Raising a lower bound a few operators at a time: the valence electrons of AsCl at 1.87 Å, with one electron removed

AsCl, with its nuclei 1.87 Å apart along z. We keep 12 electrons in 8 atom-centred combinations of RHF/def2-TZVP orbitals, and freeze the other 38. They are 1 = sp(Cl), 2 = s(As), 3 = px(As), 4 = py(Cl), 5 = px(Cl), 6 = sp(As→Cl), 7 = sp(Cl→As), 8 = py(As).

Let a_p and b_p remove an up and a down electron from orbital p, and E_pq = a_p†a_q + b_p†b_q. Then H = Σ h_pq E_pq + ½ Σ (pq|rs) (E_pq E_rs − δ_qr E_ps) is defined by these rounded integrals, with h_pq = h_qp and (pq|rs) = (qp|rs) = (rs|pq). Any others are set to zero. That can drop small repulsion integrals, apart from their mean field, which we add to h. With that and the rounding, this H is only a model of the active space. Energies are in millihartree.
h11 = −4951, h22 = −3747, h33 = −3455, h44 = −4706, h55 = −4672, h66 = −3909, h77 = −5303, h88 = −3467, h12 = 81, h16 = −32, h17 = −360, h26 = −467, h27 = 24, h35 = −184, h48 = −129, h67 = −614
(11|11) = 635, (11|22) = 196, (11|33) = 214, (11|44) = 507, (11|55) = 514, (11|66) = 259, (11|77) = 471, (11|88) = 213, (22|22) = 469, (22|33) = 391, (22|44) = 227, (22|55) = 222, (22|66) = 389, (22|77) = 270, (22|88) = 395, (33|33) = 385, (33|44) = 244, (33|55) = 245, (33|66) = 363, (33|77) = 290, (33|88) = 347, (44|44) = 535, (44|55) = 475, (44|66) = 301, (44|77) = 525, (44|88) = 251, (55|55) = 532, (55|66) = 294, (55|77) = 515, (55|88) = 239, (66|66) = 439, (66|77) = 383, (66|88) = 367, (77|77) = 708, (77|88) = 290, (88|88) = 395
(12|12) = 2, (13|13) = 2, (14|14) = 85, (15|15) = 92, (16|16) = 12, (17|17) = 28, (18|18) = 2, (23|23) = 82, (26|26) = 58, (27|27) = 4, (28|28) = 81, (35|35) = 5, (36|36) = 31, (37|37) = 4, (38|38) = 23, (45|45) = 29, (46|46) = 7, (47|47) = 62, (48|48) = 5, (56|56) = 6, (57|57) = 55, (67|67) = 23, (68|68) = 32, (78|78) = 2
(11|12) = 4, (11|16) = 37, (11|17) = −18, (11|26) = 39, (11|27) = −24, (11|35) = −4, (11|48) = −6, (11|67) = 3, (22|12) = −5, (22|16) = −31, (22|17) = 14, (22|26) = −21, (22|27) = 12, (22|48) = −5, (22|67) = 5, (33|12) = −8, (33|16) = −27, (33|17) = 15, (33|26) = 18, (33|27) = 3, (33|35) = 7, (33|48) = 2, (33|67) = 17, (44|12) = −6, (44|16) = 9, (44|17) = 32, (44|26) = 47, (44|27) = −21, (44|35) = 10, (44|48) = 5, (44|67) = 26, (55|12) = −6, (55|16) = 11, (55|17) = 29, (55|26) = 45, (55|27) = −21, (55|35) = 10, (55|48) = 4, (55|67) = 23, (66|12) = −12, (66|16) = −35, (66|17) = 18, (66|26) = 40, (66|27) = 4, (66|35) = 16, (66|48) = 11, (66|67) = 43, (77|12) = −13, (77|16) = −11, (77|17) = 51, (77|26) = 63, (77|27) = −24, (77|35) = 26, (77|48) = 15, (77|67) = 61, (88|12) = −9, (88|16) = −27, (88|17) = 15, (88|26) = 20, (88|27) = 3, (88|35) = 7, (88|48) = 2, (88|67) = 18
(12|16) = 3, (12|17) = −5, (12|26) = −7, (12|35) = −2, (12|48) = −2, (12|67) = −4, (13|15) = −9, (13|23) = −4, (13|36) = −4, (13|56) = −2, (13|57) = −2, (14|18) = −8, (14|24) = −2, (14|28) = 8, (14|46) = 10, (14|47) = 41, (14|68) = 8, (14|78) = 3, (15|23) = 8, (15|25) = −2, (15|36) = 7, (15|37) = 7, (15|56) = 10, (15|57) = 38, (16|17) = −11, (16|26) = −4, (16|27) = −3, (16|35) = −4, (16|48) = −2, (16|67) = −8, (17|26) = 2, (17|35) = 5, (17|48) = 2, (17|67) = 7, (18|28) = −4, (18|46) = −2, (18|47) = −4, (18|68) = −5, (23|25) = −5, (23|36) = 20, (23|37) = 2, (23|56) = 11, (23|57) = 10, (24|28) = −6, (24|47) = −3, (24|68) = 2, (25|36) = 2, (25|57) = −3, (26|27) = −10, (26|35) = 9, (26|48) = 9, (26|67) = 22, (28|46) = 12, (28|47) = 12, (28|68) = 22, (35|48) = 3, (35|67) = 8, (36|37) = 2, (36|56) = 9, (36|57) = 14, (37|56) = 3, (37|57) = 10, (38|45) = 3, (46|47) = 10, (46|68) = 10, (46|78) = 3, (47|68) = 15, (47|78) = 6, (48|67) = 7, (56|57) = 8

Here we take one electron away, and keep the same orbitals and geometry.

E₀ is the lowest energy of this finite-basis H for 11 electrons with total spin 1/2. ⟨H⟩ is linear in the moments γ_pq = ⟨E_pq⟩ and Γ(pq|rs) = ⟨E_pq E_rs⟩ − δ_qr γ_ps, the spin-free one- and two-electron reduced density matrices (RDMs). As H is real, we can take the state to be real, with γ_pq = γ_qp and Γ(pq|rs) = Γ(rs|pq) = Γ(qp|sr). Minimizing ⟨H⟩ over all values of the moments that meet a chosen set of necessary conditions is a semidefinite program, and gives a lower bound (the variational 2-RDM method, or bootstrap).

Our operators are the excitations E_pq, the triplet excitations M_pq = √6 b_p†a_q, the singlet pairs S_pq = b_q a_p + b_p a_q, the triplet pairs T_pq = √6 a_q a_p, the hole pairs S† and T†, and c_p = √2 a_p and c†. The square roots only clear fractions. Averaging a state over all directions of its spin leaves γ and Γ unchanged, so we always do so, for trial states too. Then γ and Γ determine the averages of our operators' products. Normal ordering gives
⟨E_pq†E_rs⟩ = δ_pr γ_qs + Γ(qp|rs)
⟨M_pq†M_rs⟩ = 3δ_pr γ_qs − Γ(qp|rs) − 2Γ(qs|rp)
⟨T_pq†T_rs⟩ = Γ(pr|qs) − Γ(ps|qr)
For holes, add 2δ_pq w_rs + 2δ_rs w_pq − δ_ps w_rq − δ_rq w_ps to each Γ(pq|rs), where w = δ − γ.

The N-representability conditions that we impose are:
- Sum rules, two for the number of electrons and one for the total spin: Σ γ_pp = 11, Σ_r Γ(pq|rr) = 10γ_pq and Σ Γ(pq|qp) = −40.
- Box bounds: 0 ≤ γ_pp ≤ 2, 0 ≤ Γ(pp|qq) ≤ 4, and any other γ is within ±1 and Γ within ±2.
- ⟨A†A⟩ ≥ 0 for each single operator A above.
- The square O†O has ⟨O†O⟩ ≥ 0 for every real combination O of the operators in a chosen basis, so that their moment matrix ⟨A†B⟩ is positive semidefinite. It has a block for each type of operator, and the constant 1 counts as type E. Complete blocks give the P (S, T), Q (S†, T†) and G (E, M) conditions.

This H is small enough to diagonalize, so we do that first. To make a trial state, we take the main kets of the exact lowest state, and optimize and round their amplitudes. This trial state, which we don't normalize, gives an upper bound. In its kets, pq creates the singlet pair a_p†b_q† + a_q†b_p†, pp creates a_p†b_p†, and a lone p creates a_p†.
ψ = 100|11 22 44 55 77 3⟩ + 82|11 22 44 55 67 3⟩ + 61|11 22 48 55 77 3⟩ + 54|11 22 44 55 66 3⟩ − 52|11 22 33 44 77 5⟩ + 40|11 22 48 55 67 3⟩ − 33|11 22 33 44 67 5⟩ + 20|11 22 48 55 66 3⟩ − 19|11 22 33 48 77 5⟩ − 18|11 22 33 44 66 5⟩ + 17|11 22 55 77 88 3⟩ − 10|11 22 33 48 67 5⟩ − 10|11 44 55 77 88 3⟩ + 9|11 22 55 67 88 3⟩ − 8|11 44 55 67 88 3⟩ − 8|16 22 44 55 77 3⟩ − 6|11 44 55 66 88 3⟩ + 5|11 22 38 55 77 4⟩ + 5|11 33 44 77 88 5⟩ − 5|11 44 55 66 77 3⟩ − 4|11 22 33 48 66 5⟩ − 4|11 22 33 77 88 5⟩ + 4|11 22 55 66 88 3⟩ + 4|11 33 44 67 88 5⟩ + 3|11 22 38 55 67 4⟩ − 3|11 22 55 66 77 3⟩ + 3|11 27 33 44 66 5⟩ − 3|11 27 48 55 66 3⟩ + 3|11 33 44 66 77 5⟩ + 3|11 36 44 55 77 2⟩ − 3|11 48 55 66 77 3⟩ + 3|17 22 44 55 66 3⟩ − 3|22 44 55 66 77 3⟩ + 2|11 22 47 55 68 3⟩ + 2|11 23 44 55 66 7⟩ − 2|11 26 33 44 77 5⟩ − 2|11 26 33 48 77 5⟩ + 2|11 26 48 55 77 3⟩ + 2|11 33 44 66 88 5⟩ − |11 22 33 67 88 5⟩ + |11 22 36 44 55 7⟩ + |11 22 38 55 66 4⟩ − |11 23 48 55 77 6⟩ + |11 26 55 77 88 3⟩ + |11 27 33 48 66 5⟩ − |11 27 44 55 88 3⟩ − |11 28 46 55 77 3⟩ − |16 22 33 48 77 5⟩ − |22 44 55 77 88 3⟩ − |22 48 55 66 77 3⟩
Its energy is U ≈ −30506.883, and its correlation energy, counted from the determinant of its most occupied natural orbitals, is 32. The orbitals hold 2.00, 1.98, 1.14, 1.67, 1.86, 0.65, 1.36 and 0.34 electrons. By the gap we mean U minus the lower bound, and by a gain or loss a rise or fall of the lower bound. We also solve with complete blocks beforehand, and use that bound and E₀ to judge our progress and decide when to stop.

We start from 72 operators, and add 38 by a quick search that, after each solve, takes the candidate with the highest estimated gain per operator. That gives this basis:
Complete blocks: S, S†
Block E: E14, E18, E23, E24, E28, E32, E36, E41, E46, E47, E51, E56, E57, E63, E64, E68, E73, E74, E78
Block M: M12, M16, M17, M26, M27, M35, M44, M48, M53, M55, M66, M72, M76, M77
Block T†: T28†, T35†, T48†, T68†, T78†
The bound is then −30828.

At each step we look for single operators or small groups that would rule out the current minimizer, and shortlist them, mainly by cheap estimates that use ψ. We try each candidate by solving again, and keep the one that raises the bound most per operator. Those that we show or work through are picked afterwards: the winner, and a sample that favours large gains and violations. Choices are made before rounding, and ties or very near ties are broken arbitrarily. Gains, losses and computed bounds follow from the rounded gaps, so a very small gain or loss shows as zero. Moments, matrix entries, weights and other diagnostics are each rounded from unrounded values, so they can disagree in the last digits, or show as zero when small. Numbers are computed in floating point unless they are called proved. Proved bounds are rounded outwards, and the windows between them come from the printed numbers, as do percentages. By the minimizer we mean the optimal moments, taken near their analytic centre if they aren't unique.

The dual solution is a certificate: it writes ⟨H⟩ as the bound plus nonnegative terms, such as weighted squares. A term's slack is its value in ψ, so the slacks add up to the gap and show where the bound, or ψ, falls short. In a tight certificate, an operator's square can therefore have a large weight only if the operator nearly annihilates ψ. A certificate's split into squares isn't unique, so squares that we quote in different places can come from different splits.

Step 1. The gap is 321. We try 29 candidates, and show 6.
Terms with most slack, taking at most one from each block: the square of S88† + 0.71 S22† + 0.47 S48† + 0.44 S66† + … with weight 28 has 38; the square of T47† with weight 115 has 31.
The off-diagonal moments that lower the minimizer's energy most, relative to ψ, are γ26 = 0.20 (0.03 in ψ; coefficient −934 in ⟨H⟩, counting every term with this moment), Γ(16|22) = 1.99 (−0.08 in ψ; coefficient −62 in ⟨H⟩), γ17 = 0.13 (0.03 in ψ; coefficient −720 in ⟨H⟩) and Γ(26|44) = −0.51 (0.04 in ψ; coefficient 94 in ⟨H⟩).
Gains from some candidates: E42 → 8; M22 → 10; M67 → 15; M88 → 14; T23 and T36 → 3; T36† and T37† → 6.
A larger group can help where its members can't. So when progress is slow, we may also add many of a block's operators at once, and repeatedly drop those that the certificate needs least. Of the groups along the way that are small enough for one step (never over 14) and keep over 15% of the gain that the pruning starts with, we take the one that gains most per operator. Blocks that are hardly violated or lack fewer than four operators are left out. A dash means that the operators added gain too little to be worth pruning, or that pruning left no such group.
block | lowest eigenvalue if complete | missing operators | gain from all | group left by pruning | its gain | per operator
E | −4.4 | 46 | 303 | 1, E22, E26, E33, E66, E67, E76, E88 | 209 | 26
M | −3.4 | 50 | 143 | M33, M88 | 29 | 15
T | −3.5 | 28 | 50 | T23, T36, T56, T57 | 16 | 4.0
T† | −5.1 | 23 | 206 | T14†, T15†, T16†, T23†, T24†, T25†, T27†, T36†, T37†, T46†, T47†, T56†, T57†, T67† | 133 | 10
c† | −0.019 | 8 | 2 | – | – | –
We keep the constant, E22, E26, E33, E66, E67, E76 and E88.

If a square averages to −v at the minimizer, forcing it up to zero should raise the bound by about kv²/2, where k is its stiffness. A new operator often gains more than that, since it allows other squares too. One extra solve gives the stiffness of every square: 1/k = gᵀ(∇²Φ)⁻¹g, where g is the gradient of that average with respect to the independent moments, and Φ = −μ Σ log det is the interior-point solver's barrier, summed over the blocks and scalar inequalities, at the central path's point with μ = gap/200.

Step 2. The gap is 111.9. We try 30 candidates, and show 9.
Slack in each block or other part of the certificate, leaving out any that rounds to zero: box bounds 15, single operators 1, E 46, M 13, S 12, S† 25.
(a) The minimizer has Γ(38|85) = 1.44 (−0.04 in ψ; coefficient 0 in ⟨H⟩), γ33 = 0.84, γ55 = 1.64, γ88 = 0.89, Γ(33|55) = 1.34, Γ(35|35) = 0.12, Γ(35|53) = −0.53, Γ(35|88) = −1.20 and Γ(88|88) = 0.33. For O = M53 + 0.8 M88 + 0.4 M35,
⟨O†O⟩ = [3γ33 − 2Γ(33|55) − Γ(35|53)] + 0.64[3γ88 − 3Γ(88|88)] + 0.16[3γ55 − 2Γ(33|55) − Γ(35|53)] − 2.24[Γ(35|88) + 2Γ(38|85)] − 2.4Γ(35|35) = 0.37 + 1.08 + 0.44 − 3.76 − 0.29 = −2.16, against 1.4 in ψ.
Adding M88 would give the enlarged matrix the lowest eigenvalue −1.6, whose eigenvector's square has stiffness 4.6, which suggests a gain of 5.9. It gains 13.0.
(b) The minimizer has Γ(16|33) = −1.85 (−0.04 in ψ; coefficient −54 in ⟨H⟩), γ66 = 0.67, Γ(16|61) = −0.62 and Γ(33|33) = 0.22. For O = E16 + 0.8 E33,
⟨O†O⟩ = [γ66 + Γ(16|61)] + 0.64[γ33 + Γ(33|33)] + 1.6Γ(16|33) = 0.05 + 0.68 − 2.96 = −2.23, against 0.85 in ψ.
Adding E16 would give eigenvalue −2.4 and stiffness 1.9, so we expect 5.5. It gains 11.0.
Gains from other candidates: E25 → 3.9; E48 → 6.3; E53 → 8.5; M22 → 9.9; T13† and T15† → 3.4; T13†, T15† and T36† → 9.1; T38† and T58† → 5.9.
We keep M88, which flips the spin in py(As). To see why M48 and M88 go together, note that M48|11 22 55 77 88 3⟩ = −M88|11 22 48 55 77 3⟩. These kets have amplitudes 17 and 61 in ψ, so they cancel in M48 + 0.28 M88. Its square averages to 0.0064 in ψ, against 0.066 for M48 alone. The new certificate has M88 in the square of M48 − 0.67 M12 + 0.49 M88 − 0.34 M76 + …, with weight 18, and its cross terms with M88 supply 6.1 of the coefficient 36 of Γ(67|88) in ⟨H⟩.

Step 3. The gap is 98.9. We try 30 candidates, and show 8.
(a) The minimizer has Γ(16|33) = −1.78 (−0.04 in ψ; coefficient −54 in ⟨H⟩), Γ(16|22) = 1.95 (−0.08 in ψ; coefficient −62 in ⟨H⟩), γ22 = 1.89, γ33 = 0.88, γ66 = 0.67, Γ(16|61) = −0.62, Γ(22|22) = 1.89, Γ(22|33) = 1.56 and Γ(33|33) = 0.24. For O = E16 + 0.8 E33 − 0.5 E22,
⟨O†O⟩ = [γ66 + Γ(16|61)] + 0.64[γ33 + Γ(33|33)] + 0.25[γ22 + Γ(22|22)] + 1.6Γ(16|33) − Γ(16|22) − 0.8Γ(22|33) = 0.05 + 0.72 + 0.95 − 2.85 − 1.95 − 1.25 = −4.33, against 0.12 in ψ.
Adding E16 would give eigenvalue −2.4 and stiffness 2.0, so we expect 5.8. It gains 12.2.
(b) The minimizer has Γ(12|26) = −2 (0.04 in ψ; coefficient −14 in ⟨H⟩) and Γ(11|66) = 1.29. For O = M16 − M22,
⟨O†O⟩ = [3γ66 − 2Γ(11|66) − Γ(16|61)] + [3γ22 − 3Γ(22|22)] + 2[2Γ(12|26) + Γ(16|22)] = 0.05 + 0.00 − 4.10 = −4.05, against 0.01 in ψ.
Adding M22 would give eigenvalue −2.0 and stiffness 3.8, so we expect 7.6. It gains 5.9.
(c) The minimizer has Γ(13|36) = 1.83 (0.02 in ψ; coefficient −8 in ⟨H⟩) and Γ(16|33) = −1.78 (−0.04 in ψ; coefficient −54 in ⟨H⟩). For A = T13† and B = T36†,
⟨A†A⟩ = 6 − 3γ11 − 3γ33 + Γ(11|33) − Γ(13|31) = 0.08
⟨A†B⟩ = 3γ16 + Γ(13|36) − Γ(16|33) = 3.45, ⟨B†B⟩ = 6 − 3γ33 − 3γ66 + Γ(33|66) − Γ(36|63) = 2.31
So O = A − 0.7B has ⟨O†O⟩ = −3.6, against 0.94 in ψ.
Adding T13† and T36† would give eigenvalue −2.4 and stiffness 1.0, so we expect 2.9. They gain 3.0, though neither helps alone.
Gains from other candidates: M13 and M63 → 3.0; M13, M63 and M73 → 4.2; M84 → 2.3; T12† and T26† → 6.9; T13†, T36† and T37† → 5.0.
We keep E16, which moves an electron from sp(As→Cl) to sp(Cl). Since E16 puts an electron into the nearly full sp(Cl), it nearly annihilates ψ, and its square averages to only 0.0065 there. The new certificate has E16 in the square of E22 + 0.99 E88 − 0.19 E16 − 4.4 + …, with weight 106, and its cross terms with E16 supply −41 of the coefficient −62 of Γ(16|22) in ⟨H⟩.

Step 4. The gap is 86.7. We try 30 candidates, and show 12.
Terms with most slack: the square of E22 + 0.87 E88 + 0.85 E33 − 3.97 + … with weight 181 has 31; the square of S22† + 0.47 S88† + 0.29 S11† + 0.27 S33† + … with weight 46 has 10.
(a) The minimizer has Γ(33|55) = 1.17 (2.00 in ψ) and Γ(35|53) = −0.30 (−1.00 in ψ; coefficient 5 in ⟨H⟩). For A = T16† and B = T35†,
⟨A†A⟩ = 6 − 3γ11 − 3γ66 + Γ(11|66) − Γ(16|61) = 0
⟨A†B⟩ = Γ(13|65) − Γ(15|63) = 0.42, ⟨B†B⟩ = 6 − 3γ33 − 3γ55 + Γ(33|55) − Γ(35|53) = 0
So O = A − B has ⟨O†O⟩ = −0.84, against less than 0.001 in ψ.
Adding T16† would give eigenvalue −0.42 and stiffness 16, so we expect 1.4. It gains 1.5.
(b) The minimizer has Γ(23|52) = −0.87 (−0.33 in ψ; coefficient −10 in ⟨H⟩), γ33 = 0.85, γ35 = 0.57, γ55 = 1.63, Γ(23|32) = −0.73 and Γ(25|52) = −1.63. For O = E25 + 0.8 E23,
⟨O†O⟩ = [γ55 + Γ(25|52)] + 0.64[γ33 + Γ(23|32)] + 1.6[γ35 + Γ(23|52)] = 0.00 + 0.08 − 0.48 = −0.40, against 0.030 in ψ.
Adding E25 would give eigenvalue −0.31 and stiffness 2.5, so we expect 0.1. It gains 0.6. The new minimizer satisfies this square mainly by moving Γ(23|52) from −0.87 to −0.60.
(c) The minimizer has Γ(77|88) = 1.29 (0.51 in ψ) and Γ(16|77) = 0.06 (−0.07 in ψ; coefficient −22 in ⟨H⟩). For A = E16, B = E76, C = E77 and D = E88,
⟨A†A⟩ = γ66 + Γ(16|61) = 0.05
⟨A†B⟩ = Γ(16|67) = −0.094, ⟨B†B⟩ = γ66 + Γ(67|76) = 1.08
⟨A†C⟩ = Γ(16|77) = 0.056, ⟨B†C⟩ = γ67 + Γ(67|77) = 1.48, ⟨C†C⟩ = γ77 + Γ(77|77) = 2.29
⟨A†D⟩ = Γ(16|88) = 0.02, ⟨B†D⟩ = Γ(67|88) = 0.66, ⟨C†D⟩ = Γ(77|88) = 1.29, ⟨D†D⟩ = γ88 + Γ(88|88) = 1.08
So O = A + 0.8B − 0.7C + 0.3D has ⟨O†O⟩ = −0.14, against 0.049 in ψ.
Adding E77 would give eigenvalue −0.13 and stiffness 260, so we expect 2.2. It gains 9.7.
Gains from other candidates: E53 → 2.1; E75 → 1.3; E86 → 1.9; M21, M33 and M67 → 15.2; M33 and M67 → 13.7; M67 → 7.4; T12† → 0.5; T17† → 1.2; T37† and T57† → 1.5.
We keep E77, which counts the electrons in sp(Cl→As). The operator E77 − 1.5 E76 takes an electron from the antibonding combination of sp(Cl→As) and sp(As→Cl), φ7 − 1.5φ6 (where φ_p is orbital p), which holds only 0.02 electrons. So its square averages to only 0.074 in ψ, against 2.3 for E77 alone. The new certificate has E77 in the square of E77 − 0.65 E76 − 0.62 E88 + 1.04 + …, with weight 77.

Step 5. The gap is 77.0. We try 30 candidates, and show 12.
(a) The minimizer has Γ(27|33) = −0.42 (−0.02 in ψ; coefficient 6 in ⟨H⟩) and Γ(16|27) = 0.15 (0.00 in ψ; coefficient −6 in ⟨H⟩). For A = E16, B = E33, C = E72 and D = 1,
⟨A†A⟩ = γ66 + Γ(16|61) = 0.07
⟨A†B⟩ = Γ(16|33) = −0.009, ⟨B†B⟩ = γ33 + Γ(33|33) = 1.18
⟨A†C⟩ = Γ(16|27) = 0.150, ⟨B†C⟩ = Γ(27|33) = −0.42, ⟨C†C⟩ = γ22 + Γ(27|72) = 0.55
⟨A†D⟩ = γ16 = −0.04, ⟨B†D⟩ = γ33 = 0.93, ⟨C†D⟩ = γ27 = 0.01, ⟨D†D⟩ = 1
So O = A − 0.8B − 0.8C + 0.7D has ⟨O†O⟩ = −0.20, against 0.53 in ψ.
Adding E72 would give eigenvalue −0.15 and stiffness 100, so we expect 1.1. It gains 9.3.
(b) The minimizer has Γ(33|55) = 1.27 (2.00 in ψ) and Γ(35|53) = −0.40 (−1.00 in ψ; coefficient 5 in ⟨H⟩). For A = T17† and B = T35†,
⟨A†A⟩ = 6 − 3γ11 − 3γ77 + Γ(11|77) − Γ(17|71) = 0
⟨A†B⟩ = Γ(13|75) − Γ(15|73) = 0.56, ⟨B†B⟩ = 6 − 3γ33 − 3γ55 + Γ(33|55) − Γ(35|53) = 0
So O = A − B has ⟨O†O⟩ = −1.1, against 0 in ψ.
Adding T17† would give eigenvalue −0.56 and stiffness 16, so we expect 2.5. It gains 2.6.
(c) The minimizer has γ88 = 0.82 (0.34 in ψ) and Γ(48|77) = 0.71 (0.99 in ψ; coefficient 30 in ⟨H⟩). For A = T47† and B = T78†,
⟨A†A⟩ = 6 − 3γ44 − 3γ77 + Γ(44|77) − Γ(47|74) = 0.07
⟨A†B⟩ = 3γ48 + Γ(47|78) − Γ(48|77) = 0.58, ⟨B†B⟩ = 6 − 3γ77 − 3γ88 + Γ(77|88) − Γ(78|87) = 1.20
So O = A − 0.4B has ⟨O†O⟩ = −0.20, against 0.017 in ψ.
Adding T47† would give eigenvalue −0.18 and stiffness 46, so we expect 0.7. It gains 1.1.
Gains from other candidates: E12 → 3.1; E13 → 5.9; E27 → 7.2; E37 → 3.2; E53 → 5.9; M33 → 7.6; M33 and M67 → 17.8; M67 → 8.1; T36†, T37† and T57† → 6.5.
We keep E72, which moves an electron from s(As) to sp(Cl→As).

Step 6. The gap is 67.7. We try 30 candidates, and show 9.
(a) The minimizer has Γ(17|77) = 0.054 (0.026 in ψ; coefficient 102 in ⟨H⟩) and Γ(77|77) = 0.95 (0.89 in ψ). For A = M17, B = M77, C = M67 and D = M35,
⟨A†A⟩ = 3γ77 − 2Γ(11|77) − Γ(17|71) = 0.07
⟨A†B⟩ = −3Γ(17|77) = −0.161, ⟨B†B⟩ = 3γ77 − 3Γ(77|77) = 1.34
⟨A†C⟩ = −2Γ(16|77) − Γ(17|76) = 0.054, ⟨B†C⟩ = −3Γ(67|77) = −1.86, ⟨C†C⟩ = 3γ77 − 2Γ(66|77) − Γ(67|76) = 2.70
⟨A†D⟩ = −2Γ(13|57) − Γ(17|53) = −0.25, ⟨B†D⟩ = −Γ(35|77) − 2Γ(37|75) = −0.12, ⟨C†D⟩ = −Γ(35|76) − 2Γ(36|75) = −0.02, ⟨D†D⟩ = 3γ55 − 2Γ(33|55) − Γ(35|53) = 2.85
So O = A + 0.9B + 0.6C + 0.1D has ⟨O†O⟩ = −0.15, against 0.035 in ψ.
Adding M67 would give eigenvalue −0.19 and stiffness 98, so we expect 1.8. It gains 7.6.
(b) The minimizer has γ88 = 0.87 (0.34 in ψ) and Γ(48|77) = 0.65 (0.99 in ψ; coefficient 30 in ⟨H⟩). For A = T47† and B = T78†,
⟨A†A⟩ = 6 − 3γ44 − 3γ77 + Γ(44|77) − Γ(47|74) = 0.11
⟨A†B⟩ = 3γ48 + Γ(47|78) − Γ(48|77) = 0.64, ⟨B†B⟩ = 6 − 3γ77 − 3γ88 + Γ(77|88) − Γ(78|87) = 1.08
So O = A − 0.5B has ⟨O†O⟩ = −0.26, against 0.037 in ψ.
Adding T47† would give eigenvalue −0.24 and stiffness 45, so we expect 1.3. It gains 1.1.
Gains from other candidates: E25 → 0.9; E27 → 0.3; E53 → 2.1; E86 → 3.2; M33 and M67 → 12.4; T15† and T57† → 4.1; T16† → 1.0.
We keep M67, which moves an electron from sp(Cl→As) to sp(As→Cl) and flips its spin. The operator M67 + 1.5 M77 puts an electron into the bonding combination of sp(As→Cl) and sp(Cl→As), φ6 + 1.5φ7, which already holds 1.99 electrons. So its square averages to only 0.080 in ψ, against 2.7 for M67 alone. The new certificate has M67 in the square of M17 + 0.83 M77 + 0.52 M67 − 0.19 M16 + …, with weight 75.

Step 7. The gap is 60.1. We try 30 candidates, and show 9.
Slack by part: single operators 3, E 22, M 9, S 7, S† 19.
Terms with most slack: the square of E22 − 0.91 E77 + 0.89 E88 − 2.66 + … with weight 90 has 11; the square of S22† + 0.51 S88† + 0.37 S48† + 0.37 S11† + … with weight 47 has 9; the square of M77 + 0.85 M17 + 0.73 M66 + 0.68 M76 + … with weight 29 has 4.4.
add | lowest eigenvector of the enlarged matrix | eigenvalue −v | eigenvector's square in ψ | k | kv²/2 | gain
E13 | 0.7 E13 + 0.4 E23 − 0.4 E56 − 0.3 E73 + … | −0.34 | 0.022 | 36 | 2.1 | 3.9
E13, E25 | 0.6 E13 + 0.5 E25 + 0.4 E23 − 0.3 E73 + … | −0.55 | 0.018 | 5.6 | 0.8 | 4.3
E31 | 0.7 E51 + 0.5 E31 + 0.3 E63 + 0.2 E73 + … | −0.24 | 0.059 | 2.7 | 0.1 | 0.4
E62 | 0.6 E72 + 0.4 E62 − 0.4 E66 + 0.3 E33 + … | −0.047 | 0.029 | 530 | 0.6 | 1.4
M33 | 0.5 M53 + 0.4 M77 + 0.4 M33 + 0.4 M67 + … | −0.27 | 0.12 | 67 | 2.4 | 4.8
M84 | 0.7 M44 + 0.4 M26 + 0.4 M84 − 0.3 M27 + … | −0.18 | 0.074 | 52 | 0.8 | 2.0
T16† | 0.7 T35† − 0.7 T16† − 0.06 T48† | −0.37 | <0.001 | 12 | 0.8 | 0.9
T18† | 0.8 T18† − 0.6 T28† + 0.06 T78† + … | −0.12 | 0.004 | 81 | 0.6 | 1.2
T26† | 0.8 T48† − 0.6 T26† + 0.03 T35† | −0.12 | 0.015 | 120 | 0.9 | 1.6
We keep M33, which flips the spin in px(As). The operator M33 + 2.6 M53 puts an electron into the combination of orbitals φ3 + 2.6φ5, which already holds 1.99 electrons. So its square averages to only 0.18 in ψ, against 2.6 for M33 alone. The new certificate has M33 in the square of M53 + 0.93 M77 + 0.72 M76 + 0.51 M33 + …, with weight 11.

Step 8. The gap is 55.3. We try 30 candidates, and show 9.
add | eigenvector | −v | in ψ | k | kv²/2 | gain
E48 | 0.6 E48 + 0.4 E88 + 0.4 E33 − 0.3 E77 + … | −0.068 | 0.014 | 170 | 0.4 | 1.5
E71 | 0.6 E77 + 0.5 E16 − 0.4 E33 − 0.2 E71 + … | −0.020 | 0.037 | 3400 | 0.7 | 3.6
E86 | 0.6 E86 + 0.5 E28 + 0.4 E47 + 0.4 E46 + … | −0.11 | 0.021 | 390 | 2.4 | 3.0
M21 | 0.6 M21 − 0.6 M53 + 0.3 M55 − 0.3 M33 + … | −0.34 | 0.056 | 11 | 0.6 | 1.6
M22 | 0.7 M22 − 0.4 M12 + 0.3 M17 − 0.3 M55 + … | −0.22 | 0.014 | 6.5 | 0.2 | 4.0
M62 | 0.6 M53 − 0.6 M72 − 0.4 M62 + 0.2 M66 + … | −0.19 | 0.039 | 72 | 1.3 | 4.1
T15†, T23† | 0.7 T15† − 0.7 T23† | −0.64 | 0.011 | 3.7 | 0.8 | 0.6
T24†, T47† | 0.8 T47† + 0.6 T24† − 0.2 T78† + 0.1 T68† + … | −0.29 | 0.047 | 19 | 0.8 | 1.2
T26† | 0.7 T48† − 0.7 T26† + 0.05 T35† | −0.13 | 0.016 | 140 | 1.2 | 2.0
We keep M62, which moves an electron from s(As) to sp(As→Cl) and flips its spin. The operator M62 + 1.5 M72 puts an electron into the bonding combination of sp(As→Cl) and sp(Cl→As), φ6 + 1.5φ7, which already holds 1.99 electrons. So its square averages to only 0.10 in ψ, against 4.0 for M62 alone. The new certificate has M62 in the square of M77 + 0.97 M66 − 0.72 M72 − 0.54 M62 + …, with weight 25, and its cross terms with M62 supply all of the coefficient −20 of Γ(26|72) in ⟨H⟩.

Step 9. The gap is 51.2. We try 30 candidates, and show 9.
(a) The minimizer has γ22 = 1.927 (1.98 in ψ), Γ(12|22) = −0.046 (0.00 in ψ; coefficient −10 in ⟨H⟩), Γ(11|22) = 3.82, Γ(12|21) = −1.91 and Γ(22|22) = 1.927. For O = M22 − 0.8 M12,
⟨O†O⟩ = [3γ22 − 3Γ(22|22)] + 0.64[3γ22 − 2Γ(11|22) − Γ(12|21)] + 4.8Γ(12|22) = 0.000 + 0.033 − 0.221 = −0.188, against 0.014 in ψ.
Adding M22 would give eigenvalue −0.22 and stiffness 16, so we expect 0.4. It gains 4.2.
(b) The minimizer has Γ(22|33) = 1.48 (2.25 in ψ) and Γ(17|33) = −0.08 (0.03 in ψ; coefficient 30 in ⟨H⟩). For A = E17, B = E22, C = E33 and D = 1,
⟨A†A⟩ = γ77 + Γ(17|71) = 0.033
⟨A†B⟩ = Γ(17|22) = 0.023, ⟨B†B⟩ = γ22 + Γ(22|22) = 3.85
⟨A†C⟩ = Γ(17|33) = −0.082, ⟨B†C⟩ = Γ(22|33) = 1.48, ⟨C†C⟩ = γ33 + Γ(33|33) = 1.03
⟨A†D⟩ = γ17 = 0.050, ⟨B†D⟩ = γ22 = 1.927, ⟨C†D⟩ = γ33 = 0.814, ⟨D†D⟩ = 1
So O = A + 0.3B + 0.3C − 0.9D has ⟨O†O⟩ = −0.057, against 0.018 in ψ.
Adding E17 would give eigenvalue −0.061 and stiffness 440, so we expect 0.8. It gains 5.1.
(c) The minimizer has Γ(33|55) = 1.20 (2.00 in ψ) and Γ(35|53) = −0.30 (−1.00 in ψ; coefficient 5 in ⟨H⟩). For A = T16† and B = T35†,
⟨A†A⟩ = 6 − 3γ11 − 3γ66 + Γ(11|66) − Γ(16|61) = 0
⟨A†B⟩ = Γ(13|65) − Γ(15|63) = 0.31, ⟨B†B⟩ = 6 − 3γ33 − 3γ55 + Γ(33|55) − Γ(35|53) = 0
So O = A − B has ⟨O†O⟩ = −0.62, against less than 0.001 in ψ.
Adding T16† would give eigenvalue −0.31 and stiffness 12, so we expect 0.6. It gains 0.8.
Gains from other candidates: E55 → 0.7; E71 → 4.1; E86 → 2.5; M84 → 2.4; T15† and T23† → 0.3; T18† → 2.3.
We keep E17, which moves an electron from sp(Cl→As) to sp(Cl). Since E17 puts an electron into the nearly full sp(Cl), it nearly annihilates ψ, and its square averages to only 0.0041 there. The new certificate has E17 in the square of E66 + 0.83 E22 + 0.82 E17 − 4 + …, with weight 54, and its cross terms with E17 supply −356 of the coefficient −720 of γ17 in ⟨H⟩.

Step 10. The gap is 46.1. We try 29 candidates, and show 8.
(a) The minimizer has γ22 = 1.925 (1.98 in ψ), Γ(12|22) = −0.037 (0.00 in ψ; coefficient −10 in ⟨H⟩), Γ(11|22) = 3.82, Γ(12|21) = −1.91 and Γ(22|22) = 1.925. For O = M22 − 0.8 M12,
⟨O†O⟩ = [3γ22 − 3Γ(22|22)] + 0.64[3γ22 − 2Γ(11|22) − Γ(12|21)] + 4.8Γ(12|22) = 0.000 + 0.029 − 0.178 = −0.149, against 0.014 in ψ.
Adding M22 would give eigenvalue −0.17 and stiffness 82, so we expect 1.2. It gains 3.3.
(b) The minimizer has γ88 = 0.76 (0.34 in ψ). For A = T48† and B = T27†,
⟨A†A⟩ = 6 − 3γ44 − 3γ88 + Γ(44|88) − Γ(48|84) = 0
⟨A†B⟩ = Γ(24|78) − Γ(28|74) = 0.22, ⟨B†B⟩ = 6 − 3γ22 − 3γ77 + Γ(22|77) − Γ(27|72) = 0.05
So O = A − 0.9B has ⟨O†O⟩ = −0.36, against 0.015 in ψ.
Adding T27† would give eigenvalue −0.19 and stiffness 86, so we expect 1.6. It gains 1.8.
Gains from other candidates: E42 → 3.2; E86 → 2.4; M84 → 3.1; T12† → 0.4; T16† → 0.7; T24† and T46† → 1.7.
We keep M22, which flips the spin in s(As).

Step 11. The gap is 42.8. We try 30 candidates, and show 13.
Terms with most slack: the square of E77 − 0.98 E22 − 0.87 E88 + 2.5 + … with weight 82 has 8; the square of S22† + 0.62 S48† + 0.58 S88† + 0.44 S11† + … with weight 49 has 6.
(a) The minimizer has γ33 = 0.87 (1.14 in ψ) and Γ(35|44) = 0.99 (0.58 in ψ; coefficient 20 in ⟨H⟩). For A = M44, B = M53, C = M84 and D = M33,
⟨A†A⟩ = 3γ44 − 3Γ(44|44) = 0.86
⟨A†B⟩ = −2Γ(34|45) − Γ(35|44) = −0.04, ⟨B†B⟩ = 3γ33 − 2Γ(33|55) − Γ(35|53) = 0.36
⟨A†C⟩ = −3Γ(44|48) = −1.62, ⟨B†C⟩ = −2Γ(34|85) − Γ(35|84) = −0.17, ⟨C†C⟩ = 3γ44 − 2Γ(44|88) − Γ(48|84) = 3.10
⟨A†D⟩ = −Γ(33|44) − 2Γ(34|43) = −0.05, ⟨B†D⟩ = −3Γ(33|35) = −0.78, ⟨C†D⟩ = −Γ(33|48) − 2Γ(34|83) = −0.15, ⟨D†D⟩ = 3γ33 − 3Γ(33|33) = 1.91
So O = A + B + 0.6C + 0.4D has ⟨O†O⟩ = −0.32, against 0.14 in ψ.
Adding M84 would give eigenvalue −0.21 and stiffness 55, so we expect 1.2. It gains 3.3.
(b) The minimizer has Γ(33|55) = 1.33 (2.00 in ψ) and Γ(35|53) = −0.42 (−1.00 in ψ; coefficient 5 in ⟨H⟩). For A = T16† and B = T35†,
⟨A†A⟩ = 6 − 3γ11 − 3γ66 + Γ(11|66) − Γ(16|61) = 0
⟨A†B⟩ = Γ(13|65) − Γ(15|63) = 0.34, ⟨B†B⟩ = 6 − 3γ33 − 3γ55 + Γ(33|55) − Γ(35|53) = 0
So O = A − B has ⟨O†O⟩ = −0.68, against less than 0.001 in ψ.
Adding T16† would give eigenvalue −0.35 and stiffness 8.8, so we expect 0.5. It gains 0.9.
(c) The minimizer has γ88 = 0.77 (0.34 in ψ). For A = T48† and B = T27†,
⟨A†A⟩ = 6 − 3γ44 − 3γ88 + Γ(44|88) − Γ(48|84) = 0
⟨A†B⟩ = Γ(24|78) − Γ(28|74) = 0.19, ⟨B†B⟩ = 6 − 3γ22 − 3γ77 + Γ(22|77) − Γ(27|72) = 0.03
So O = A − 0.9B has ⟨O†O⟩ = −0.32, against 0.015 in ψ.
Adding T27† would give eigenvalue −0.18 and stiffness 110, so we expect 1.8. It gains 1.9.
Gains from other candidates: E31 → 1.2; E35 → 2.5; E42 → 2.6; E44 → 1.9; E53, E55 and E84 → 4.3; E55 → 1.8; E81 → 1.3; E86 → 2.3; T26† → 1.6; T67† → 0.3.
We keep M84, which moves an electron from py(Cl) to py(As) and flips its spin. The operator M84 + 2.3 M44 puts an electron into the bonding combination of py(As) and py(Cl), φ8 + 2.3φ4, which already holds 1.97 electrons. So its square averages to only 0.29 in ψ, against 4.0 for M84 alone. The new certificate has M84 in the square of M44 + 0.73 M17 + 0.73 M77 + 0.48 M84 + …, with weight 17.

Step 12. The gap is 39.5. We try 29 candidates, and show 10.
(a) The minimizer has Γ(28|82) = −0.61 (−0.33 in ψ; coefficient 81 in ⟨H⟩), Γ(28|74) = −0.09 (−0.01 in ψ; coefficient 24 in ⟨H⟩), Γ(68|86) = −0.24 (−0.10 in ψ; coefficient 32 in ⟨H⟩), γ66 = 0.63, γ77 = 1.39, γ88 = 0.67, Γ(28|68) = −0.02, Γ(47|68) = −0.33 and Γ(47|74) = −1.18. For O = E47 + 0.7 E28 + 0.7 E86,
⟨O†O⟩ = [γ77 + Γ(47|74)] + 0.49[γ88 + Γ(28|82)] + 0.49[γ66 + Γ(68|86)] + 1.4Γ(28|74) + 1.4Γ(47|68) + 0.98Γ(28|68) = 0.210 + 0.029 + 0.191 − 0.126 − 0.462 − 0.020 = −0.178, against 0.015 in ψ.
Adding E86 would give eigenvalue −0.12 and stiffness 460, so we expect 3.3. It gains 3.4.
(b) The minimizer has γ88 = 0.67 (0.34 in ψ). For A = T48† and B = T27†,
⟨A†A⟩ = 6 − 3γ44 − 3γ88 + Γ(44|88) − Γ(48|84) = 0
⟨A†B⟩ = Γ(24|78) − Γ(28|74) = 0.20, ⟨B†B⟩ = 6 − 3γ22 − 3γ77 + Γ(22|77) − Γ(27|72) = 0.03
So O = A − 0.9B has ⟨O†O⟩ = −0.34, against 0.015 in ψ.
Adding T27† would give eigenvalue −0.19 and stiffness 130, so we expect 2.3. It gains 1.9.
Gains from other candidates: E13 → 1.3; E15 → 0.4; E42 → 2.4; E55 → 0.5; E81 → 0.9; M61 → 0.5; T16† → 1.0; T17† → 0.7.
We keep E86, which moves an electron from sp(As→Cl) to py(As). Note that E47|11 22 48 55 77 3⟩ = −E86|11 22 44 55 67 3⟩. These kets have amplitudes 61 and 82 in ψ, so they cancel in E47 + 0.74 E86. Its square averages to 0.016 in ψ, against 0.24 for E47 alone. The new certificate has E86 in the square of E28 + 0.94 E47 + 0.87 E86 + 0.48 E14 + …, with weight 15, and its cross terms with E86 supply 25 of the coefficient 30 of Γ(47|68) in ⟨H⟩.

Step 13. The gap is 36.1. We try 31 candidates, and show 6.
add | eigenvector | −v | in ψ | k | kv²/2 | gain
E42 | 0.5 E28 + 0.5 E46 + 0.5 E18 − 0.4 E42 + … | −0.068 | 0.028 | 280 | 0.6 | 1.2
E48 | 0.6 E48 + 0.5 E88 − 0.4 E77 + 0.3 E33 + … | −0.070 | 0.012 | 270 | 0.7 | 1.9
E62 | 0.5 E72 − 0.4 E77 + 0.4 E62 + 0.3 E33 + … | −0.017 | 0.019 | 2200 | 0.3 | 0.9
M71 | 0.6 M16 − 0.4 M17 − 0.4 M66 + 0.1 M71 + … | −0.020 | 0.033 | 1200 | 0.2 | 0.5
T12† | 0.7 T12† + 0.5 T48† − 0.5 T35† | −0.22 | 0.001 | 43 | 1.0 | 1.2
T16† | 0.7 T16† − 0.7 T35† + 0.04 T48† | −0.39 | <0.001 | 8.2 | 0.6 | 0.5
We keep E48, which moves an electron from py(As) to py(Cl).

Step 14. The gap is 34.2. We try 29 candidates, and show 10.
Slack by part: single operators 3.2, E 12.6, M 5.3, S 2.6, S† 10.3, T† 0.2.
add | eigenvector | −v | in ψ | k | kv²/2 | gain
E11, E21, E53 | 0.7 E53 − 0.4 E21 + 0.4 E33 − 0.3 E11 + … | −0.23 | 0.043 | 17 | 0.4 | 2.3
E31 | 0.7 E51 + 0.4 E31 + 0.3 E63 + 0.3 E23 + … | −0.16 | 0.039 | 53 | 0.7 | 1.7
E55 | 0.5 E16 − 0.4 E26 + 0.4 E55 − 0.3 E17 + … | −0.035 | 0.024 | 420 | 0.3 | 0.5
E82 | 0.7 E28 + 0.4 E46 + 0.4 E14 + 0.1 E82 + … | −0.021 | 0.026 | 1900 | 0.4 | 0.8
E84 | 0.5 E77 + 0.4 E26 − 0.4 E88 + 0.2 E84 + … | −0.032 | 0.029 | 1100 | 0.6 | 2.3
M11 | 0.7 M11 − 0.5 M53 − 0.3 M55 − 0.2 M33 + … | −0.092 | 0.022 | 20 | 0.1 | 1.4
M21 | 0.6 M53 − 0.6 M21 + 0.3 M33 − 0.2 M12 + … | −0.12 | 0.041 | 15 | 0.1 | 0.6
M71 | 0.6 M16 − 0.4 M66 − 0.4 M17 + 0.1 M71 + … | −0.024 | 0.033 | 970 | 0.3 | 0.7
T12† | 0.7 T12† + 0.6 T48† − 0.4 T35† | −0.24 | 0.001 | 50 | 1.4 | 1.4
T16† | 0.7 T16† − 0.7 T35† + … | −0.39 | <0.001 | 8.5 | 0.6 | 0.5
We keep E84, which moves an electron from py(Cl) to py(As).

Step 15. The gap is 31.9. We try 30 candidates.
As a check, we then solve for each operator not yet in block E, with these gains: E11 → 0.5; E12 → 0.1; E13 → 1.5; E15 → 0.4; E21 → 0.1; E25 → 0.2; E27 → 0.8; E31 → 2.2; E34 → 0.0; E35 → 1.4; E37 → 0.1; E38 → 0.0; E42 → 2.1; E43 → 0.0; E44 → 2.5; E45 → 0.0; E52 → 0.3; E53 → 1.2; E54 → 0.0; E55 → 1.8; E58 → 0.0; E61 → 1.2; E62 → 0.6; E65 → 0.3; E71 → 1.2; E75 → 0.3; E81 → 0.9; E82 → 0.9; E83 → 0.0; E85 → 0.0; E87 → 0.4.
The best of these is also the best of our candidates. We keep E44, which counts the electrons in py(Cl). Note that E44|11 22 44 55 67 3⟩ = E22|11 22 44 55 67 3⟩. So this ket of ψ is annihilated by E44 − E22. Its square averages to 0.38 in ψ, against 3.0 for E44 alone. The new certificate has E44 in the square of E88 + 0.93 E22 + 0.9 E48 − 0.7 E44 − 2.2 + …, with weight 34, and its cross terms with E44 supply −42 of the coefficient −258 of γ48 in ⟨H⟩.

Step 16. The gap is 29.37. We try 30 candidates, and show 6.
Terms with most slack: the square of E22 + 0.95 E88 + 0.84 E33 − 2.92 + … with weight 90 has 4.1; the square of S22† + 0.52 S11† + 0.27 S44† + 0.22 S33† + … with weight 77 has 4.0; the square of T45† with weight 49 has 1.9.
add | eigenvector | −v | in ψ | k | kv²/2 | gain
E31 | 0.8 E51 + 0.4 E31 + 0.3 E63 + 0.2 E73 + … | −0.22 | 0.036 | 42 | 1.0 | 2.37
M11 | 0.7 M11 − 0.6 M53 − 0.3 M55 − 0.2 M33 + … | −0.19 | 0.036 | 16 | 0.29 | 1.58
M21 | 0.6 M53 − 0.5 M21 − 0.3 M12 + 0.2 M33 + … | −0.093 | 0.035 | 17 | 0.07 | 0.46
T12† | 0.7 T12† + 0.5 T48† − 0.4 T35† | −0.21 | 0.001 | 52 | 1.1 | 1.23
T16† | 0.7 T16† − 0.7 T35† + … | −0.35 | <0.001 | 8.0 | 0.49 | 0.44
T17† | 0.7 T17† − 0.7 T35† + 0.08 T48† | −0.10 | <0.001 | 12 | 0.06 | 0.10
We keep E31, which moves an electron from sp(Cl) to px(As). Note that E51|11 22 33 44 67 5⟩ = E31|11 22 44 55 67 3⟩. These kets have amplitudes −33 and 82 in ψ, so they cancel in E51 + 0.4 E31. Its square averages to 0.0089 in ψ, against 0.14 for E51 alone. The new certificate has E31 in the square of E51 + 0.81 E63 + 0.8 E23 + 0.32 E31 + …, with weight 10.

In tables, O combines the new operators, and perhaps some already in the basis, so that its square has a negative average at the minimizer.

Steps 17 to 23, showing only what we keep:
step | gap | add | O | ⟨O†O⟩ | in ψ | gain
17 | 27.00 | M11 | M11 + 0.8 M53 + 0.3 M33 | −0.18 | 0.027 | 1.99
18 | 25.01 | E35 | E26 − 0.4 E33 + 0.3 E48 + 0.2 E35 − 0.1 E72 | −0.016 | 0.036 | 1.41
19 | 23.60 | E53 | E53 + 0.6 E33 − 0.6 E48 − 0.3 E44 − 0.2 E84 | −0.12 | 0.032 | 2.84
20 | 20.76 | E42 | E18 + 0.6 E28 − 0.5 E42 | −0.061 | 0.050 | 1.36
21 | 19.40 | E71 | (no short one found with round coefficients and a sizeable violation) | – | – | 0.98
22 | 18.42 | E27 | E27 + 0.9 E53 + 0.8 E33 − 0.76 E77 − 0.57 E66 + 0.4 E88 | −0.026 | 0.056 | 0.95
23 | 17.47 | E87 | E86 + 0.6 E46 − 0.5 E87 | −0.022 | 0.012 | 0.83

With 30 operators added, the bound is −30523.52 and the gap is 16.64. We stop here to keep the program small.

To judge what completing one block would gain, we can add up kv²/2 over the negative eigenvectors that it would have at the last minimizer:
block | lowest eigenvalue | Σ kv²/2 | gain
E | −0.12 | 1.3 | 3.53
M | −0.12 | 0.78 | 2.70
T | 0.0018 | 0 | 0.00
T† | −0.20 | 2.0 | 7.27
Completing every block, which gives all of P, Q and G, would leave a gap of 7.50. Adding the T1 and T2 conditions as well, ⟨O†O + OO†⟩ ≥ 0 for every cubic O, would leave 3.16.

To see which of the first 18 choices still matter, we take each out of the final basis in turn:
operators | gain when added | loss if removed now
1, E22, E26, E33, E66, E67, E76, E88 | 209 | 190.3
M88 | 13.0 | 1.32
E16 | 12.2 | 2.86
E77 | 9.7 | 1.15
E72 | 9.3 | 1.13
M67 | 7.6 | 0.79
M33 | 4.8 | 1.41
M62 | 4.1 | 3.28
E17 | 5.1 | 0.66
M22 | 3.3 | 3.79
M84 | 3.3 | 1.22
E86 | 3.4 | 2.07
E48 | 1.9 | 5.74
E84 | 2.3 | 4.57
E44 | 2.5 | 0.46
E31 | 2.37 | 1.69
M11 | 1.99 | 2.09
E35 | 1.41 | 3.58

A cheaper search takes the candidate with the highest score per operator at each step, without trying the others. Let −v be the lowest eigenvalue that the candidate's block would have at the minimizer, and s the average in ψ of that eigenvector's square. To offset the factors √6, we divide the violations in blocks M, T and T† by 3 before comparing them. From the same start, each score picks up to 13 operators, and stops sooner if it finds no candidate that fits. These are its picks, and the gap after each:
By the violation v: E31 → 314; E52 → 307; E13 → 301; E42 → 292.9; E86 → 285.9; E37 → 278.3; E87 → 273.0; E75 → 265.3; E15 → 247.2; E25 → 241.7; E65 → 234.8; T34† and T38† → 231.6.
By the relative violation v/(v + s): T16† → 319; T67† → 312; T17† → 310; T12† → 308; T26† → 297.3; T27† → 290.5; E25 → 286.8; T24† → 283.1; T46† → 278.1; E52 → 265.5; T18† → 264.5; E15 → 258.1; E13 → 247.2.
By their product v²/(v + s): E31 → 314; E52 → 307; E13 → 301; E26, E33 and E44 → 273.0; E48 → 267.9; E37 → 256.9; E77 and E88 → 199.7; E53 → 194.9; E71 → 184.1; E21 → 181.0.
The search above, which also added many operators at once and pruned them, left 60.1 after 13 operators.

The sum-of-squares certificate for the conditions that we chose, rounded to rational numbers and verified in exact arithmetic, proves E₀ ≥ −30523.53. These are some of its main squares:
weight | operator | slack
175 | E66 + 0.8 E22 + 0.65 E33 − 3.43 + … | 1.7
100 | E77 − 0.48 E76 + 0.41 E67 − 1.56 + … | 0.4
85 | S67† + 0.71 S77† + 0.44 S66† − 0.26 S27† + … | 0.2
63 | M77 + 0.76 M11 + 0.59 M66 + 0.41 M17 + … | 1.0
25 | S67 − 0.82 S66 + 0.48 S26 − 0.38 S77 + … | 0.5
22 | M66 + 0.58 M76 + 0.51 M11 − 0.48 M72 + … | 0.3

With the trial state, we have proved −30523.53 ≤ E₀ ≤ −30506.88, a window of 16.65, or 52% of ψ's correlation energy. Our earlier diagonalization gave E₀ ≈ −30508.73, so the lower bound is off by 14.80 and the upper by 1.85.